Certified bond orders and charges of oxazole in the Hubbard model

The molecule is C₃H₃NO, with the SMILES c1cocn1. Its five heavy atoms, numbered in that order, have one π orbital each, and the five bonds are 1–2–3–4–5 and 1–5. The Hamiltonian is H = −t Σ hᵢⱼ + Σ εᵢnᵢ + U Σ nᵢ↑nᵢ↓, where hᵢⱼ = Σσ (c†ᵢσ cⱼσ + h.c.) hops along a bond. Here t = 1 and U = 4, so energies are in units of t. The site energy εᵢ is −4 on oxygen 3, −0.5 on nitrogen 5, and 0 elsewhere.

Consider the lowest state of this finite lattice model with six π electrons and total spin S = Sᶻ = 0, or the equal mixture if there are several. We bound its expectation values of 12 local operators X, such as h₄₅, n₃, n₄↑n₄↓ and S₁·S₂. A bond's order is ⟨hᵢⱼ⟩/2.

Bounds are rounded outwards (lower ones down, upper ones up). Ratios and percentages come from the printed numbers.

The Hückel levels are −4.480, −1.678, −0.678, 0.869 and 1.466, so six free electrons close a shell below a gap of 1.547. Atom by atom, the frontier orbitals are (0.47, 0.64, −0.03, −0.52, −0.32) at −0.678 and (0.21, −0.54, 0.25, −0.69, 0.35) at 0.869. A numerical eigenvector of spin 0 over 100 determinants shows that the lowest singlet has ⟨H⟩ ≤ −7.1138, against −6.4915 for the best determinant found, a correlation energy of 0.6223. So that singlet's ⟨X⟩ lies between the least and greatest values over all moments that obey its ceiling on ⟨H⟩, make ⟨A†B⟩ a positive semidefinite matrix, and have ⟨A†Z⟩ = 0 for Z = Σnᵢ − 6 and the total Sᶻ and S⁺. They are also invariant under spin rotations. A and B run over 1, cᵢσ, nᵢ, nᵢ↑nᵢ↓, cᵢ↑cᵢ↓ and the spins Sᵢ and the families below, together with adjoints, spin-rotated images and i ↔ j.

level | added | moments | ⟨H⟩ ≥ | room under the ceiling | room/correlation energy | seconds for all X
1 | nᵢ↓cᵢ↑ on the 5 atoms | 110 | −7.3759 | 0.2621 | 42% | 1.8
2 | Sᶻᵢcⱼ↑ + S⁻ᵢcⱼ↓ on the 5 bonds; Sᶻᵢcₖ↑ + S⁻ᵢcₖ↓ on the 5 pairs i, k two bonds apart | 320 | −7.1423 | 0.0285 | 4.6% | 7.2
3 | c†c and cc on all 10 pairs (the D, Q and G conditions); nᵢcⱼ↑ on the 5 bonds; c†ⱼ↓cᵢ↑cᵢ↓ on the 5 bonds | 710 | −7.1200 | 0.0062 | 1.0% | 39
4 | stationarity conditions, ⟨[H, A†B]⟩ = 0, true of any eigenstate, for A and B of the form cᵢ↑ or nᵢ↓cᵢ↑ | 710 | −7.1189 | 0.0051 | 0.82% | 40

Each end of each interval on ⟨X⟩ has its own verified certificate.

X | free electrons | level 1 | level 2 | level 3 | level 4 | trial state
h₁₂ | 1.683 | [0.52, 1.69] | [1.08, 1.47] | [1.207, 1.384] | [1.267, 1.325] | 1.302
h₁₅ | 1.008 | [0.39, 1.56] | [0.65, 1.09] | [0.754, 0.960] | [0.817, 0.893] | 0.850
h₂₃ | 0.591 | [0.13, 1.11] | [0.47, 0.78] | [0.5454, 0.6862] | [0.6045, 0.6224] | 0.6126
h₃₄ | 0.666 | [0.14, 1.12] | [0.49, 0.80] | [0.5669, 0.7098] | [0.6272, 0.6441] | 0.6354
h₄₅ | 1.610 | [0.54, 1.70] | [1.09, 1.47] | [1.2110, 1.3859] | [1.2700, 1.3280] | 1.3047
h₄₅ − h₂₃ | 1.019 | [−0.24, 1.29] | [0.40, 0.91] | [0.5679, 0.7993] | [0.6561, 0.7155] | 0.6921
n₃ | 1.871 | [1.57, 1.97] | [1.758, 1.890] | [1.8033, 1.8636] | [1.8316, 1.8409] | 1.8370
n₄ | 0.833 | [0.78, 1.26] | [0.930, 1.086] | [0.9723, 1.0432] | [1.0032, 1.0102] | 1.0066
n₃↑n₃↓ | 0.875 | [0.58, 0.97] | [0.763, 0.892] | [0.8072, 0.8658] | [0.8348, 0.8443] | 0.8403
n₄↑n₄↓ | 0.173 | [0.00, 0.29] | [0.066, 0.163] | [0.0899, 0.1349] | [0.1081, 0.1129] | 0.1108
S₁·S₂ | −0.265 | [−0.70, 0.70] | [−0.530, −0.364] | [−0.4974, −0.4217] | [−0.4754, −0.4465] | −0.4643
S₂·S₃ | −0.033 | [−0.44, 0.44] | [−0.091, −0.018] | [−0.0615, −0.0308] | [−0.0481, −0.0407] | −0.0442

Level 2 proves that bond 4–5 has a higher order than 2–3, that the interaction lowers ⟨n₄↑n₄↓⟩ and that the interaction lowers ⟨S₁·S₂⟩. Subtracting level 4's intervals of h₄₅ and h₂₃ would give [0.6476, 0.7235], 1.28 times as wide as bounding the difference itself. Stationarity narrows the intervals by 62% for S₁·S₂ up to 90% for n₄.

A worse trial state raises the ceiling. At level 3 the interval for h₂₃ then grows like this:

ceiling raised by | room | interval | width/√room
0 | 0.0062 | [0.5454, 0.6862] | 1.8
0.006 | 0.0122 | [0.5161, 0.7144] | 1.8
0.02 | 0.0262 | [0.4683, 0.7594] | 1.8
0.09 | 0.0962 | [0.3277, 0.8868] | 1.8

From the first row to the third, the width goes as the room to the power 0.50, near the ½ expected if the least energy at fixed ⟨X⟩ is quadratic in ⟨X⟩.